Three proposed lower bounds for one electron and charges 1/2 and 1/2 at R = 5

In atomic units and in the continuum, h = −∇²/2 − 1/(2r₁) − 1/(2r₂), with the centres fixed 5 apart. E is its lowest level.
Test these claims.
(a) Give the centres 3/4 and 1/4 of the kinetic energy: E ≥ −(1/8)/(3/4) − (1/8)/(1/4).
(b) Each centre binds the electron by at most its own 1s energy, so E ≥ −1/8 − 1/8.
(c) The 1s orbital of the first centre is that atom's exact ground state, so perturbing it to first order gives E ≥ −1/8 − (1/2)·(1 − 3.5·e^(−5))/5.

Final and intermediate bounds are rounded outwards (lower ones down, upper ones up) unless marked otherwise, with their coefficients and those of P rounded in the safe direction. Gaps come from the printed bounds.

1. A bound that holds. Put ξ = (r₁ + r₂)/5, η = (r₂ − r₁)/5, x = η² and ψ = (ξ + c)^σ·e^(−pξ)P(x), with σ = 5/(2p) − 1. Then hψ/ψ + 2p²/5² = (GP/P − f)/(2r₁r₂), where y = 1/(ξ + c),
f = σ[2pc + σ + 1 − 2(p(c² − 1) + cσ)y + (σ − 1)(c² − 1)y²] and GP = (1 − x)(p²P − 2P′ − 4xP″) + 4xP′.
By Barta's inequality, P > 0 and GP ≥ P·max f prove that h is at least −2p²/R², with R the distance between the centres. P comes from the power series, and a polynomial is nonnegative on [0, 1] if its coefficients' running sums are.
At p = 1.77, σ = 5/3.54 − 1 ≈ 0.41243, and c = 0.9 gives f ≤ 1.897 − 0.028y + 0.047y² ≤ 1.897 for 0 < y ≤ 1/1.9.
P = 1 + 0.617x + 0.111x² has GP − 1.897P = 0.0019 − 0.0003497x + 0.4241856x² − 0.3477519x³, with running sums 0.0019, 0.0015503, 0.4257359, 0.077984.
So E ≥ −2·1.77²/5² ≥ −0.25064.

2. A trial state. Take e^(−1.6ξ)Y with Y = 1 + 0.7η². The volume element is (ξ² − η²)dξ dη. So for charges Z₁ and Z₂ and a decay rate w in ξ, ⟨h⟩ = 2⟨w²(ξ² − 1) + (1 − η²)Y′²/Y² − R(Z₁ + Z₂)ξ − R(Z₁ − Z₂)η⟩/(R²⟨ξ² − η²⟩), with separate averages over ξ and η. The weight e^(−3.2ξ) on ξ > 1 gives ⟨ξ⟩ = 21/16 and ⟨ξ²⟩ = 233/128. Also
Y² = 1 + 1.4η² + 0.49η⁴ and (1 − η²)Y′² = 1.96η² − 1.96η⁴.
The weight Y² has mean 2347/1500 on |η| < 1, and gives ⟨η²⟩ = 1025/2347 and ⟨(1 − η²)Y′²/Y²⟩ = 392/2347. So
⟨h⟩ ≈ 2(1.6²·0.82031 + 0.167022 − 5·1.3125)/(5²(1.82031 − 0.436728)), and ⟨h⟩ ≤ −0.24836.

3. The claims.
(a) comes to −0.66667 (rounded down), and is sound. The best share for the first is 1/2, which gives −1/2.
(b) comes to −0.25, which the bounds here don't decide. The argument fails. Each 1s energy uses the whole kinetic energy, and h has it only once.
(c) comes to −0.22265 (rounded down), and is false: the trial state lies at least 0.02571 below it. E is concave in the second charge, so its tangent is an upper bound.

Result: −0.25064 ≤ E ≤ −0.24836. Relative to the trial state's total binding, 0.24836, the gaps are 0.92% (local energy) and 168% (claim (a)).